Casimir bounds for Ni₇Cr₂ as an open chain of 9

Sites 1, 9 are Cr³⁺ (s = 3/2); sites 2…8 are Ni²⁺ (s = 1). H = Σ J Sᵢ·Sⱼ over 8 bonds (model values, cm⁻¹):
J = 16 on 1–2, 8–9
J = 8 on 2–3, 3–4, 4–5, 5–6, 6–7, 7–8
Bound E₀, the lowest of its 34,992 energies, by splitting H into solvable pieces.

Bounds are rounded outwards (lower ones down, upper ones up). Gaps, the slack and its shares come from the printed numbers.

If H is a sum of pieces, E₀ is at least the sum of their lowest eigenvalues. S(A) sums the spins on the sites A, so S(A)² = Σ s(s+1) + 2Σ Sᵢ·Sⱼ. Two such spins of sizes a and b, coupled to c (written a ⊗ b → c), have S(A)·S(B) = [c(c+1) − a(a+1) − b(b+1)]/2. Images are under (1 9)(2 8)(3 7)(4 6).

Minimizing each bond, E₀ ≥ −2×16×1×(3/2 + 1) − 6×8×1×(1 + 1) = −176. That would need S₂·S(1,3) = −2.5 − 2 = −4.5, below its minimum −3.5.

A star is a site with some of its neighbours. A linear program shares the couplings among stars:
  8 S₂·S(1,3) ≥ −8×1×(5/2 + 1) = −28; likewise S₈·S(7,9)
  8 S₄·S(3,5) ≥ −8×1×(2 + 1) = −24; likewise S₆·S(5,7)
  8 S₁·S₂ ≥ −8×1×(3/2 + 1) = −20; likewise S₈·S₉
Pairs in several pieces get their full J: 2×8 = 16 on 1–2 (and pairs equivalent by symmetry). So E₀ ≥ −2×28 − 2×24 − 2×20 = −144.

Any state's mean energy bounds E₀ from above. A collinear state with 2, 4, 6, 8 down satisfies every bond and gives −2×24 − 6×8 = −96. In a coupled state Sᵢ acts as gᵢS(A) (projection theorem), with g = 1 at first. Joining A to B adds the energy K times the product S(A)·S(B), where K = Σ J gᵢgⱼ over the bonds between them:
  Align S(5,7) to 2: g = 1/2.
  S₁ with S₂, 3/2 ⊗ 1 → 1/2: product (0.75 − 3.75 − 2)/2 = −2.5, K = 16, energy −40; g scales by (3.75 − 2.5)/0.75 = 5/3 and −2/3.
  S(5,7) with S₆, 2 ⊗ 1 → 1: product (2 − 6 − 2)/2 = −3, K = 2×8×(1/2) = 8, energy −24; g scales by (6 − 3)/2 = 3/2 and −1/2.
  S₃ with S(5,6,7), 1 ⊗ 1 → 2: product (6 − 2 − 2)/2 = 1, K = 0, energy 0; g scales by 1/2 and 1/2.
  S(3,5,6,7) with S₄, 2 ⊗ 1 → 1: product (2 − 6 − 2)/2 = −3, K = 8×(1/2) + 8×(3/8) = 7, energy −21; g scales by (6 − 3)/2 = 3/2 and −1/2.
  S(1,2) with S(3…7), 1/2 ⊗ 1 → 3/2: product (3.75 − 0.75 − 2)/2 = 0.5, K = 8×(−2/3)×(3/4) = −4, energy −2; g scales by (0.75 + 0.5)/3.75 = 1/3 and 2/3.
  S₈ with S₉, 1 ⊗ 3/2 → 1/2: product (0.75 − 2 − 3.75)/2 = −2.5, K = 16, energy −40; g scales by (2 − 2.5)/0.75 = −2/3 and 5/3.
  S(1…7) with S(8,9), 3/2 ⊗ 1/2 → 2: product (6 − 3.75 − 0.75)/2 = 0.75, K = 8×(−2/3)×(3/8) = −2, energy −1.5.
So E₀ ≤ −2×40 − 24 − 21 − 2 − 1.5 = −128.5, with S = 2.

method | certified E₀ | relative gap to −136.37
8 bonds | ≥ −176.00 | 29%
+ 7 stars | ≥ −144.00 | 5.6%
+ mixtures of S(A)², S(B)², S(A)·S(B) (0.3 s) | ≥ −144.00 | 5.6%
SDP, ⟨O†O⟩ ≥ 0 for O linear in the spins (20 moments, <0.1 s) | ≥ −183.64 | 35%
SDP, O quadratic (366 moments, 0.2 s) | ≥ −137.17 | 0.59%
collinear | ≤ −96.00 | 30%
coupled | ≤ −128.50 | 5.8%
diagonalization (blocks ≤ 1100, 1 s) | −136.38 to −136.37 | 0

Uncertified ⟨Sᵢ·Sⱼ⟩, averaged over images, in the ground state (coupled state in brackets): −2.37 (−2.50) on 1–2, −0.94 (−0.22) on 2–3, −1.49 (−1.50) on 3–4, −1.36 (−1.31) on 4–5. The last split's slack, −136.37 + 144 = 7.63, divides among its pieces by how far their means in that state (from unrounded correlations) exceed their minima:
piece | mean | minimum | share with images
8 S₂·S(1,3) | −26.45 | −28 | 41%
8 S₄·S(3,5) | −22.78 | −24 | 32%
8 S₁·S₂ | −18.97 | −20 | 27%

Diagonalization finds S = 2 for the ground state. It puts other total spins, led by 1, above −134.60, so at least 1.77 cm⁻¹ higher.